Which orbitals need the T2′ condition

Example 1: diaminocarbene with its N1–C–N3 angle at 180°, in the valence orbitals of 6-31G

Diaminocarbene (CH₄N₂, SMILES N[C]N, with its heavy atoms numbered from the left), with its N1–C–N3 angle set to 180°. Its nuclei are fixed at these points, in Å:
N1 0 −1.331 0.002
C 0 0 0.002
N3 0 1.331 0.002
H4 0 −1.9 0.852
H5 0 −1.827 −0.871
H6 0 1.9 0.852
H7 0 1.827 −0.871
We keep 18 electrons in 16 localized RHF/6-31G valence orbitals, freeze 6 core electrons and leave out everything beyond the span of the intrinsic atomic orbitals (built on a minimal ANO-RCC basis). Filled in Hartree–Fock: 1 = σ(N1–C), 2 = πx(N1–C), 3 = σ(N1–H4), 4 = σ(N1–H5), 5 = pz(C), 6 = σ(C–N3), 7 = πx(C–N3), 8 = σ(N3–H6), 9 = σ(N3–H7). Empty: 10 = σ*(N1–C), 11 = πx*(N1–C–N3), 12 = σ*(N1–H4), 13 = σ*(N1–H5), 14 = σ*(C–N3), 15 = σ*(N3–H6), 16 = σ*(N3–H7).

H is the Hamiltonian in these orbitals, defined by its integrals rounded to doubles, and E₀ is its lowest singlet energy, in this finite basis and not the continuum. Energies are in millihartree, measured from the Hartree–Fock energy, rounded to −148.88700 hartree. Hartree–Fock means the solution that our iterations reach, which need not be the lowest. Bounds are proved, rounding errors included, and other numbers are only computed. The bounds are rounded outwards, and the windows between them come from the printed numbers, as do percentages. A solve can stop short of its optimum, usually by under 0.1 millihartree, so two solves of the same program can differ slightly.

A lower bound L comes from a semidefinite program that writes H − L as a sum of squares, plus terms that vanish at this electron number and spin. The P, Q and G conditions supply the squares O†O in which O is a sum of terms a_p a_q (P), of terms a†_p a†_q (Q), or of terms a†_p a_q and a constant (G). The T2′ condition supplies (C + u)†(C + u) + (C + v)(C + v)†, whose three-body parts cancel. Here C is a sum of cubic terms a†_p a_q a_r, and u and v are sums of single annihilators. We use the doublet part of T2′, in which C has spin ½ and is a sum of terms E_pq a_r, where E_pq = a†_p↑ a_q↑ + a†_p↓ a_q↓. The dual program minimizes the energy over one- and two-electron density matrices that give the vanishing terms a zero mean and no allowed square a negative one. No real state need have these relaxed density matrices. A square's mean is a quadratic form in its coefficients, so each condition says that this form's matrix has no negative eigenvalue. To write it, we normal-order the terms with respect to Hartree–Fock, and count distinct products of spin-orbital operators as orthonormal.

An upper bound comes from a trial state, for which we try two or more choices of orbitals and starting point, suggested by a rough solve with T2′, and keep the most promising. Apart from the bound, we compute the state's second-order perturbation correction, from a random sample of its terms if there are too many to sum.

A selected-CI trial state of about 1 million determinants in localized orbitals gives E₀ ≤ −182.5, and second-order perturbation theory would lower its energy by 0.04. P, Q and G give E₀ ≥ −242.3, so the window between the bounds is 59.8 wide.

The whole T2′ matrix has rows for 16³ = 4096 index triples pqr. It gives E₀ ≥ −184.5, a window of 2.0. To see which orbitals it needs, we now allow only the triples with at least two indices in a set A, and let u and v range over all orbitals. Each round tries adding each group of orbitals to A, and also loosening the rule so that a triple needs one index fewer in A, and keeps the change that gains most per new triple. Where two tries are the same up to symmetry, we may solve just one. We stop once we have 94% of the whole matrix's gain or 70% of its triples, or when only one group is left. A group's change in occupation is the sum of |occupation − Hartree–Fock occupation| over its orbitals.
group | orbitals | change in occupation in the trial state | in the relaxed density matrices of P, Q and G
σ(N1–C) | 1, 10 | 0.049 | 0.069
πx(N1–C) | 2 | 0.026 | 0.045
σ(N1–H4) | 3, 12 | 0.049 | 0.067
σ(N1–H5) | 4, 13 | 0.046 | 0.063
pz(C) | 5 | 0.024 | 0.059
σ(C–N3) | 6, 14 | 0.049 | 0.069
πx(C–N3) | 7 | 0.026 | 0.045
σ(N3–H6) | 8, 15 | 0.049 | 0.067
σ(N3–H7) | 9, 16 | 0.046 | 0.063
πx(N1–C–N3) | 11 | 0.052 | 0.096

Before trying a change, we find the lowest and the fifth-lowest eigenvalue of the enlarged T2′ matrix at the present relaxed density matrices, in thousandths. A negative eigenvalue is a violation, and any above −0.05 is shown as 0. We also find the excess pair energy: how much lower the relaxed density matrices put the mean of H's double excitations ij → ab, from occupied to empty orbitals, than the trial state does. It counts the excitations whose four indices would contain an allowed triple for the first time. We leave it out where it is negligible for every change, and altogether if the relaxed one-electron density matrix, with either none or all of the triples, is far from the trial state's.

Round 1, with A empty.
change | new triples | lowest eigenvalue | fifth | excess pair energy
σ(N1–C) | 176 | −2.8 | −2.0 | 9.6
πx(N1–C) | 46 | 0 | 0 | 2.9
σ(N1–H4) | 176 | −4.9 | −3.1 | 6.4
σ(N1–H5) | 176 | −4.9 | −3.0 | 6.2
pz(C) | 46 | −0.1 | 0 | 3.8
σ(C–N3) | 176 | −2.8 | −2.0 | 9.6
πx(C–N3) | 46 | 0 | 0 | 2.9
σ(N3–H6) | 176 | −4.9 | −3.1 | 6.4
σ(N3–H7) | 176 | −4.9 | −3.0 | 6.2
πx(N1–C–N3) | 46 | 0 | 0 | 4.7
Gains (here and below, from the unrounded bounds), largest first: σ(N1–H4) 1.1, σ(N1–H5) 1.1, σ(N3–H6) 1.1, σ(N3–H7) 1.1, σ(N1–C) 0.40, σ(C–N3) 0.40, πx(N1–C) 0.02, pz(C) 0.02, πx(C–N3) 0.02, πx(N1–C–N3) 0.02.
We add σ(N1–H4), which allows 2³ + 3·2²·14 = 176 triples and gives E₀ ≥ −241.1, a window of 58.6.

Round 2, with A = {3, 12}.
change | new triples | lowest eigenvalue | fifth | excess pair energy
σ(N1–C) | 464 | −7.5 | −5.8 | 12.2
πx(N1–C) | 202 | −5.0 | −3.6 | 4.8
σ(N1–H5) | 464 | −8.1 | −6.6 | 8.7
pz(C) | 202 | −4.4 | −3.5 | 5.9
σ(C–N3) | 464 | −4.3 | −3.4 | 10.7
πx(C–N3) | 202 | −3.0 | −2.0 | 3.0
σ(N3–H6) | 464 | −6.4 | −4.4 | 6.8
σ(N3–H7) | 464 | −6.0 | −4.3 | 6.6
πx(N1–C–N3) | 202 | −5.3 | −2.7 | 7.2
looser rule | 1176 | −14.2 | −8.6 | 8.0
Gains, largest first: looser rule 9.7, σ(N1–H5) 6.1, σ(N1–C) 5.0, σ(N3–H6) 1.8, σ(N3–H7) 1.7, πx(N1–C) 1.6, σ(C–N3) 1.6, pz(C) 1.4, πx(N1–C–N3) 1.2, πx(C–N3) 0.20.
We add σ(N1–H5), which allows 4³ + 3·4²·12 = 640 triples and gives E₀ ≥ −235.0, a window of 52.5.

Round 3, with A = {3, 4, 12, 13}.
change | new triples | lowest eigenvalue | fifth | excess pair energy
σ(N1–C) | 656 | −5.6 | −4.6 | 8.9
πx(N1–C) | 310 | −5.0 | −3.2 | 5.0
pz(C) | 310 | −5.8 | −4.3 | 7.2
σ(C–N3) | 656 | −5.2 | −4.2 | 11.2
πx(C–N3) | 310 | −4.3 | −2.1 | 3.2
σ(N3–H6) | 656 | −7.1 | −4.9 | 7.1
σ(N3–H7) | 656 | −6.7 | −4.8 | 6.8
πx(N1–C–N3) | 310 | −5.8 | −3.5 | 7.9
looser rule | 1728 | −12.0 | −8.6 | 6.4
Gains, largest first: looser rule 11.8, σ(N1–C) 6.4, πx(N1–C) 4.1, πx(N1–C–N3) 3.6, pz(C) 3.5, σ(C–N3) 3.2, σ(N3–H6) 2.6, σ(N3–H7) 2.4, πx(C–N3) 0.72.
We add πx(N1–C), which allows 5³ + 3·5²·11 = 950 triples and gives E₀ ≥ −230.9, a window of 48.4.

Round 4, with A = {2–4, 12, 13}.
change | new triples | lowest eigenvalue | fifth | excess pair energy
σ(N1–C) | 716 | −6.0 | −5.4 | 7.5
pz(C) | 346 | −6.1 | −4.1 | 5.4
σ(C–N3) | 716 | −6.2 | −4.8 | 11.1
πx(C–N3) | 346 | −3.5 | −2.0 | 3.0
σ(N3–H6) | 716 | −7.3 | −5.3 | 7.0
σ(N3–H7) | 716 | −6.9 | −5.0 | 6.8
πx(N1–C–N3) | 346 | −6.4 | −2.8 | 5.5
looser rule | 1815 | −10.9 | −7.5 | 5.0
Gains, largest first: looser rule 11.4, σ(N1–C) 8.5, σ(C–N3) 4.2, pz(C) 3.5, σ(N3–H6) 3.1, πx(N1–C–N3) 3.1, σ(N3–H7) 2.9, πx(C–N3) 1.0.
We add σ(N1–C), which allows 7³ + 3·7²·9 = 1666 triples and gives E₀ ≥ −222.5, a window of 40.0.

Round 5, with A = {1–4, 10, 12, 13}.
change | new triples | lowest eigenvalue | fifth | excess pair energy
pz(C) | 382 | −7.4 | −3.6 | 4.0
σ(C–N3) | 764 | −9.2 | −5.5 | 12.5
πx(C–N3) | 382 | −3.7 | −2.2 | 3.6
σ(N3–H6) | 764 | −7.5 | −5.6 | 7.5
σ(N3–H7) | 764 | −7.1 | −5.4 | 7.3
πx(N1–C–N3) | 382 | −5.0 | −2.9 | 4.0
looser rule | 1701 | −8.9 | −6.7 | 4.8
Gains, largest first: looser rule 12.0, σ(C–N3) 8.2, σ(N3–H6) 4.7, pz(C) 4.5, σ(N3–H7) 4.5, πx(N1–C–N3) 4.1, πx(C–N3) 2.2.
We add pz(C), which allows 8³ + 3·8²·8 = 2048 triples and gives E₀ ≥ −218.0, a window of 35.5.

Round 6, with A = {1–5, 10, 12, 13}.
change | new triples | lowest eigenvalue | fifth | excess pair energy
σ(C–N3) | 752 | −8.0 | −5.8 | 9.0
πx(C–N3) | 382 | −5.7 | −3.4 | 5.5
σ(N3–H6) | 752 | −9.1 | −6.9 | 8.0
σ(N3–H7) | 752 | −8.5 | −6.6 | 7.6
πx(N1–C–N3) | 382 | −5.5 | −3.3 | 5.7
looser rule | 1536 | −13.1 | −6.8 | 5.6
Gains, largest first: looser rule 11.4, σ(C–N3) 8.4, σ(N3–H6) 6.7, σ(N3–H7) 6.3, πx(N1–C–N3) 4.4, πx(C–N3) 2.9.
We add πx(N1–C–N3), which allows 9³ + 3·9²·7 = 2430 triples and gives E₀ ≥ −213.5, a window of 31.0.

Round 7, with A = {1–5, 10–13}.
change | new triples | lowest eigenvalue | fifth | excess pair energy
σ(C–N3) | 716 | −7.9 | −6.1 | 8.3
πx(C–N3) | 370 | −7.0 | −5.5 | 5.5
σ(N3–H6) | 716 | −9.7 | −7.9 | 7.3
σ(N3–H7) | 716 | −9.3 | −7.5 | 7.1
looser rule | 1323 | −9.1 | −7.8 | 5.7
Gains, largest first: looser rule 12.3, σ(C–N3) 9.8, σ(N3–H6) 8.2, σ(N3–H7) 7.8, πx(C–N3) 5.4.
We add πx(C–N3), which allows 10³ + 3·10²·6 = 2800 triples and gives E₀ ≥ −208.1, a window of 25.6.

Round 8, with A = {1–5, 7, 10–13}.
change | new triples | lowest eigenvalue | fifth | excess pair energy
σ(C–N3) | 656 | −6.4 | −4.5 | 5.5
σ(N3–H6) | 656 | −9.5 | −6.1 | 5.2
σ(N3–H7) | 656 | −9.2 | −5.9 | 5.1
looser rule | 1080 | −9.3 | −5.1 | 1.6
Gains, largest first: looser rule 11.1, σ(C–N3) 8.7, σ(N3–H6) 8.0, σ(N3–H7) 7.8.
We add σ(C–N3), which allows 12³ + 3·12²·4 = 3456 triples and gives E₀ ≥ −199.4, a window of 16.9.

So 84% of the triples gain 42.9 of the possible 57.8, or 74%.

Example 2: dimethylamine with its N–C3 bond stretched to 1.70 Å, in the valence orbitals of 6-31G

The definitions and methods carry over from above, with every symbol now referring to this example.

Dimethylamine (C₂H₇N, SMILES CNC, with its heavy atoms numbered from the left), with its N–C3 bond stretched from 1.45 to 1.70 Å. Its nuclei are fixed at these points, in Å:
C1 −0.021 0.279 −1.259
N 0.147 −0.604 −0.124
C3 −0.018 0.204 1.363
H4 0.074 −0.299 −2.176
H5 −0.99 0.803 −1.269
H6 0.771 1.028 −1.236
H7 −0.534 −1.357 −0.177
H8 0.775 0.949 1.443
H9 −0.985 0.718 1.48
H10 0.097 −0.514 2.173
We keep 20 electrons in 19 localized RHF/6-31G valence orbitals, freeze 6 core electrons and leave out everything beyond the span of the intrinsic atomic orbitals (built on a minimal ANO-RCC basis). Filled in Hartree–Fock: 1 = σ(C1–N), 2 = σ(C1–H4), 3 = σ(C1–H5), 4 = σ(C1–H6), 5 = sp(N), 6 = σ(N–C3), 7 = σ(N–H7), 8 = σ(C3–H8), 9 = σ(C3–H9), 10 = σ(C3–H10). Empty: 11 = σ*(C1–N), 12 = σ*(C1–H4), 13 = σ*(C1–H5), 14 = σ*(C1–H6), 15 = σ*(N–C3), 16 = σ*(N–H7), 17 = σ*(C3–H8), 18 = σ*(C3–H9), 19 = σ*(C3–H10).

Energies are in millihartree, measured from the Hartree–Fock energy, rounded to −134.15236 hartree.

A selected-CI trial state of about 2 million determinants in localized orbitals gives E₀ ≤ −211.3, and second-order perturbation theory would lower its energy by 0.08. P, Q and G give E₀ ≥ −279.4, so the window between the bounds is 68.1 wide.

The whole T2′ matrix has rows for 19³ = 6859 index triples pqr. It gives E₀ ≥ −212.9, a window of 1.6. To see which orbitals it needs, we now allow only the triples with at least one index in a set A, and let u and v range over all orbitals. Each round tries adding each group of orbitals to A, and keeps the change that gains most.
group | orbitals | change in occupation in the trial state | in the relaxed density matrices of P, Q and G
σ(C1–N) | 1, 11 | 0.054 | 0.072
σ(C1–H4) | 2, 12 | 0.045 | 0.062
σ(C1–H5) | 3, 13 | 0.047 | 0.063
σ(C1–H6) | 4, 14 | 0.046 | 0.061
sp(N) | 5 | 0.008 | 0.025
σ(N–C3) | 6, 15 | 0.100 | 0.127
σ(N–H7) | 7, 16 | 0.049 | 0.063
σ(C3–H8) | 8, 17 | 0.046 | 0.062
σ(C3–H9) | 9, 18 | 0.047 | 0.063
σ(C3–H10) | 10, 19 | 0.045 | 0.062

Round 1, with A empty.
change | new triples | lowest eigenvalue | fifth | excess pair energy
σ(C1–N) | 1946 | −22.9 | −13.6 | 25.5
σ(C1–H4) | 1946 | −18.9 | −12.8 | 15.5
σ(C1–H5) | 1946 | −18.8 | −12.8 | 16.4
σ(C1–H6) | 1946 | −19.3 | −12.6 | 15.2
sp(N) | 1027 | −5.5 | −3.7 | 10.4
σ(N–C3) | 1946 | −23.4 | −13.2 | 25.9
σ(N–H7) | 1946 | −19.9 | −11.6 | 13.5
σ(C3–H8) | 1946 | −18.9 | −12.5 | 14.3
σ(C3–H9) | 1946 | −18.7 | −12.4 | 15.1
σ(C3–H10) | 1946 | −18.6 | −12.8 | 14.1
Gains (here and below, from the unrounded bounds), largest first: σ(C1–N) 16.9, σ(N–C3) 15.7, σ(C1–H5) 12.2, σ(C1–H4) 12.0, σ(C1–H6) 11.8, σ(C3–H9) 11.5, σ(C3–H8) 11.2, σ(C3–H10) 11.2, σ(N–H7) 10.8, sp(N) 2.4.
We add σ(C1–N), which allows 19³ − 17³ = 1946 triples and gives E₀ ≥ −262.5, a window of 51.2.

Round 2, with A = {1, 11}.
change | new triples | lowest eigenvalue | fifth | excess pair energy
σ(C1–H4) | 1538 | −14.0 | −8.4 | 5.4
σ(C1–H5) | 1538 | −15.0 | −8.4 | 5.6
σ(C1–H6) | 1538 | −14.2 | −8.4 | 5.1
sp(N) | 817 | −7.2 | −3.8 | 4.4
σ(N–C3) | 1538 | −20.7 | −12.0 | 16.7
σ(N–H7) | 1538 | −14.3 | −7.3 | 5.8
σ(C3–H8) | 1538 | −17.4 | −12.1 | 13.3
σ(C3–H9) | 1538 | −17.7 | −12.1 | 14.0
σ(C3–H10) | 1538 | −17.6 | −12.3 | 12.7
Gains, largest first: σ(N–C3) 16.2, σ(C3–H9) 11.7, σ(C1–H4) 11.3, σ(C1–H5) 11.3, σ(C3–H8) 11.3, σ(C3–H10) 11.3, σ(C1–H6) 11.1, σ(N–H7) 9.0, sp(N) 5.1.
We add σ(N–C3), which allows 19³ − 15³ = 3484 triples and gives E₀ ≥ −246.3, a window of 35.0.

Round 3, with A = {1, 6, 11, 15}.
change | new triples | lowest eigenvalue | fifth | excess pair energy
σ(C1–H4) | 1178 | −12.2 | −7.2 | 4.1
σ(C1–H5) | 1178 | −12.9 | −7.3 | 4.3
σ(C1–H6) | 1178 | −12.4 | −7.3 | 4.1
sp(N) | 631 | −3.3 | −1.9 | 1.7
σ(N–H7) | 1178 | −8.6 | −3.6 | 2.7
σ(C3–H8) | 1178 | −13.2 | −8.4 | 4.2
σ(C3–H9) | 1178 | −13.7 | −8.5 | 4.4
σ(C3–H10) | 1178 | −12.8 | −8.4 | 4.1
Gains, largest first: σ(C3–H9) 10.8, σ(C3–H8) 10.6, σ(C1–H5) 10.5, σ(C3–H10) 10.4, σ(C1–H6) 10.3, σ(C1–H4) 10.2, σ(N–H7) 5.5, sp(N) 3.0.
We add σ(C3–H9), which allows 19³ − 13³ = 4662 triples and gives E₀ ≥ −235.6, a window of 24.3.

Round 4, with A = {1, 6, 9, 11, 15, 18}.
change | new triples | lowest eigenvalue | fifth | excess pair energy
σ(C1–H4) | 866 | −11.7 | −7.0 | 3.9
σ(C1–H5) | 866 | −11.8 | −7.0 | 4.0
σ(C1–H6) | 866 | −11.6 | −7.1 | 4.0
sp(N) | 469 | −2.8 | −1.6 | 1.3
σ(N–H7) | 866 | −7.7 | −3.0 | 2.3
σ(C3–H8) | 866 | −7.3 | −3.2 | 1.6
σ(C3–H10) | 866 | −7.4 | −3.1 | 1.6
Gains, largest first: σ(C1–H5) 10.2, σ(C1–H6) 10.1, σ(C1–H4) 9.9, σ(N–H7) 4.9, σ(C3–H8) 3.9, σ(C3–H10) 3.9, sp(N) 2.4.
We add σ(C1–H5), which allows 19³ − 11³ = 5528 triples and gives E₀ ≥ −225.4, a window of 14.1.

So 81% of the triples gain 54.0 of the possible 66.5, or 81%.

Example 3: dimethylamine with the three bonds at N each 16° out of plane, in the valence orbitals of 6-31G

The definitions and methods carry over from above, with every symbol now referring to this example.

Dimethylamine (C₂H₇N, SMILES CNC, with its heavy atoms numbered from the left), with the three bonds at N each 16° out of plane. Its nuclei are fixed at these points, in Å:
C1 −0.089 −0.203 −1.221
N 0.302 0.471 0
C3 −0.089 −0.203 1.221
H4 0.281 0.363 −2.074
H5 −1.178 −0.329 −1.325
H6 0.37 −1.192 −1.233
H7 0.009 1.445 0
H8 0.37 −1.192 1.233
H9 −1.178 −0.329 1.325
H10 0.281 0.363 2.074
We keep 20 electrons in 19 localized RHF/6-31G valence orbitals, freeze 6 core electrons and leave out everything beyond the span of the intrinsic atomic orbitals (built on a minimal ANO-RCC basis). Filled in Hartree–Fock: 1 = σ(C1–N), 2 = σ(C1–H4), 3 = σ(C1–H5), 4 = σ(C1–H6), 5 = sp(N), 6 = σ(N–C3), 7 = σ(N–H7), 8 = σ(C3–H8), 9 = σ(C3–H9), 10 = σ(C3–H10). Empty: 11 = σ*(C1–N), 12 = σ*(C1–H4), 13 = σ*(C1–H5), 14 = σ*(C1–H6), 15 = σ*(N–C3), 16 = σ*(N–H7), 17 = σ*(C3–H8), 18 = σ*(C3–H9), 19 = σ*(C3–H10).

Energies are in millihartree, measured from the Hartree–Fock energy, rounded to −134.17834 hartree.

A selected-CI trial state of about 1.9 million determinants in localized orbitals gives E₀ ≤ −202.3, and second-order perturbation theory would lower its energy by 0.09. P, Q and G give E₀ ≥ −271.7, so the window between the bounds is 69.4 wide.

The whole T2′ matrix has rows for 19³ = 6859 index triples pqr. It gives E₀ ≥ −203.8, a window of 1.5. To see which orbitals it needs, we now allow only the triples with at least two indices in a set A, and let u and v range over all orbitals. Each round tries adding each group of orbitals to A, and also loosening the rule so that a triple needs one index fewer in A, and keeps the change that gains most per new triple. Where two tries are the same up to symmetry, we may solve just one.
group | orbitals | change in occupation in the trial state | in the relaxed density matrices of P, Q and G
σ(C1–N) | 1, 11 | 0.053 | 0.071
σ(C1–H4) | 2, 12 | 0.045 | 0.061
σ(C1–H5) | 3, 13 | 0.046 | 0.062
σ(C1–H6) | 4, 14 | 0.045 | 0.061
sp(N) | 5 | 0.008 | 0.023
σ(N–C3) | 6, 15 | 0.053 | 0.071
σ(N–H7) | 7, 16 | 0.048 | 0.063
σ(C3–H8) | 8, 17 | 0.045 | 0.061
σ(C3–H9) | 9, 18 | 0.046 | 0.062
σ(C3–H10) | 10, 19 | 0.045 | 0.061

Round 1, with A empty.
change | new triples | lowest eigenvalue | fifth | excess pair energy
σ(C1–N) | 212 | −4.2 | −3.2 | 10.1
σ(C1–H4) | 212 | −6.0 | −3.2 | 4.7
σ(C1–H5) | 212 | −6.2 | −3.3 | 5.1
σ(C1–H6) | 212 | −5.8 | −3.1 | 4.9
sp(N) | 55 | 0 | 0 | 1.9
σ(N–C3) | 212 | −4.2 | −3.2 | 10.1
σ(N–H7) | 212 | −4.9 | −2.9 | 5.5
σ(C3–H8) | 212 | −5.8 | −3.1 | 4.9
σ(C3–H9) | 212 | −6.2 | −3.3 | 5.1
σ(C3–H10) | 212 | −6.0 | −3.2 | 4.7
Gains (here and below, from the unrounded bounds), largest first: σ(C1–H4) 2.3, σ(C3–H10) 2.3, σ(C1–H6) 2.2, σ(C3–H8) 2.2, σ(C1–H5) 2.1, σ(C3–H9) 2.1, σ(C1–N) 1.3, σ(N–C3) 1.3, σ(N–H7) 1.0, sp(N) 0.01.
We add σ(C1–H4), which allows 2³ + 3·2²·17 = 212 triples and gives E₀ ≥ −269.4, a window of 67.1.

Round 2, with A = {2, 12}.
change | new triples | lowest eigenvalue | fifth | excess pair energy
σ(C1–N) | 572 | −10.4 | −8.4 | 16.4
σ(C1–H5) | 572 | −11.5 | −8.7 | 11.4
σ(C1–H6) | 572 | −11.5 | −8.8 | 11.2
sp(N) | 247 | −2.4 | −1.5 | 2.5
σ(N–C3) | 572 | −6.2 | −5.2 | 11.7
σ(N–H7) | 572 | −6.5 | −4.2 | 6.1
σ(C3–H8) | 572 | −7.6 | −3.9 | 5.1
σ(C3–H9) | 572 | −8.6 | −3.9 | 5.4
σ(C3–H10) | 572 | −8.2 | −4.5 | 5.2
looser rule | 1734 | −13.1 | −8.9 | 9.6
Gains, largest first: looser rule 9.5, σ(C1–H6) 7.7, σ(C1–H5) 7.7, σ(C1–N) 7.0, σ(C3–H10) 2.8, σ(N–C3) 2.6, σ(C3–H8) 2.6, σ(C3–H9) 2.5, σ(N–H7) 2.1, sp(N) 0.44.
We add σ(C1–H6), which allows 4³ + 3·4²·15 = 784 triples and gives E₀ ≥ −261.8, a window of 59.5.

Round 3, with A = {2, 4, 12, 14}.
change | new triples | lowest eigenvalue | fifth | excess pair energy
σ(C1–N) | 836 | −8.5 | −6.2 | 10.7
σ(C1–H5) | 836 | −7.8 | −6.1 | 5.5
sp(N) | 391 | −2.5 | −1.9 | 3.2
σ(N–C3) | 836 | −6.5 | −5.7 | 11.9
σ(N–H7) | 836 | −9.6 | −5.5 | 7.0
σ(C3–H8) | 836 | −10.6 | −4.7 | 5.4
σ(C3–H9) | 836 | −9.6 | −4.6 | 5.6
σ(C3–H10) | 836 | −9.1 | −5.0 | 5.3
looser rule | 2700 | −10.9 | −9.3 | 6.0
Gains, largest first: looser rule 11.0, σ(C1–N) 7.6, σ(C1–H5) 7.1, σ(N–C3) 3.6, σ(N–H7) 3.5, σ(C3–H10) 3.2, σ(C3–H8) 3.1, σ(C3–H9) 2.9, sp(N) 1.0.
We add σ(C1–N), which allows 6³ + 3·6²·13 = 1620 triples and gives E₀ ≥ −254.2, a window of 51.9.

Round 4, with A = {1, 2, 4, 11, 12, 14}.
change | new triples | lowest eigenvalue | fifth | excess pair energy
σ(C1–H5) | 1004 | −6.9 | −5.6 | 3.2
sp(N) | 487 | −3.7 | −3.0 | 5.7
σ(N–C3) | 1004 | −9.7 | −7.9 | 14.1
σ(N–H7) | 1004 | −10.4 | −8.3 | 9.5
σ(C3–H8) | 1004 | −11.4 | −5.4 | 5.8
σ(C3–H9) | 1004 | −10.8 | −5.4 | 6.2
σ(C3–H10) | 1004 | −11.2 | −5.3 | 6.2
looser rule | 3042 | −12.9 | −9.4 | 9.1
Gains, largest first: looser rule 16.1, σ(N–C3) 8.6, σ(N–H7) 7.6, σ(C1–H5) 7.3, σ(C3–H10) 4.5, σ(C3–H8) 4.2, σ(C3–H9) 4.2, sp(N) 2.6.
We add σ(N–C3), which allows 8³ + 3·8²·11 = 2624 triples and gives E₀ ≥ −245.5, a window of 43.2.

Round 5, with A = {1, 2, 4, 6, 11, 12, 14, 15}.
change | new triples | lowest eigenvalue | fifth | excess pair energy
σ(C1–H5) | 1076 | −7.0 | −5.2 | 2.7
sp(N) | 535 | −3.4 | −2.4 | 2.7
σ(N–H7) | 1076 | −9.0 | −6.6 | 4.8
σ(C3–H8) | 1076 | −12.8 | −10.5 | 11.1
σ(C3–H9) | 1076 | −13.2 | −10.1 | 11.4
σ(C3–H10) | 1076 | −12.9 | −10.6 | 11.0
looser rule | 2904 | −12.8 | −10.0 | 11.0
Gains, largest first: looser rule 22.9, σ(C3–H9) 9.8, σ(C3–H8) 9.5, σ(C3–H10) 9.4, σ(N–H7) 9.2, σ(C1–H5) 8.0, sp(N) 3.7.
We add σ(C3–H9), which allows 10³ + 3·10²·9 = 3700 triples and gives E₀ ≥ −235.8, a window of 33.5.

Round 6, with A = {1, 2, 4, 6, 9, 11, 12, 14, 15, 18}.
change | new triples | lowest eigenvalue | fifth | excess pair energy
σ(C1–H5) | 1052 | −7.4 | −5.0 | 2.6
sp(N) | 535 | −3.5 | −2.6 | 2.5
σ(N–H7) | 1052 | −9.0 | −6.5 | 4.6
σ(C3–H8) | 1052 | −9.2 | −6.8 | 4.5
σ(C3–H10) | 1052 | −8.8 | −6.4 | 4.1
looser rule | 2430 | −9.2 | −7.6 | 4.6
Gains, largest first: looser rule 23.1, σ(N–H7) 9.8, σ(C3–H8) 9.3, σ(C3–H10) 9.0, σ(C1–H5) 8.1, sp(N) 4.0.
We loosen the rule to at least one index in A, which allows 19³ − 9³ = 6130 triples and gives E₀ ≥ −212.7, a window of 10.4.

So 89% of the triples gain 59.0 of the possible 67.9, or 87%.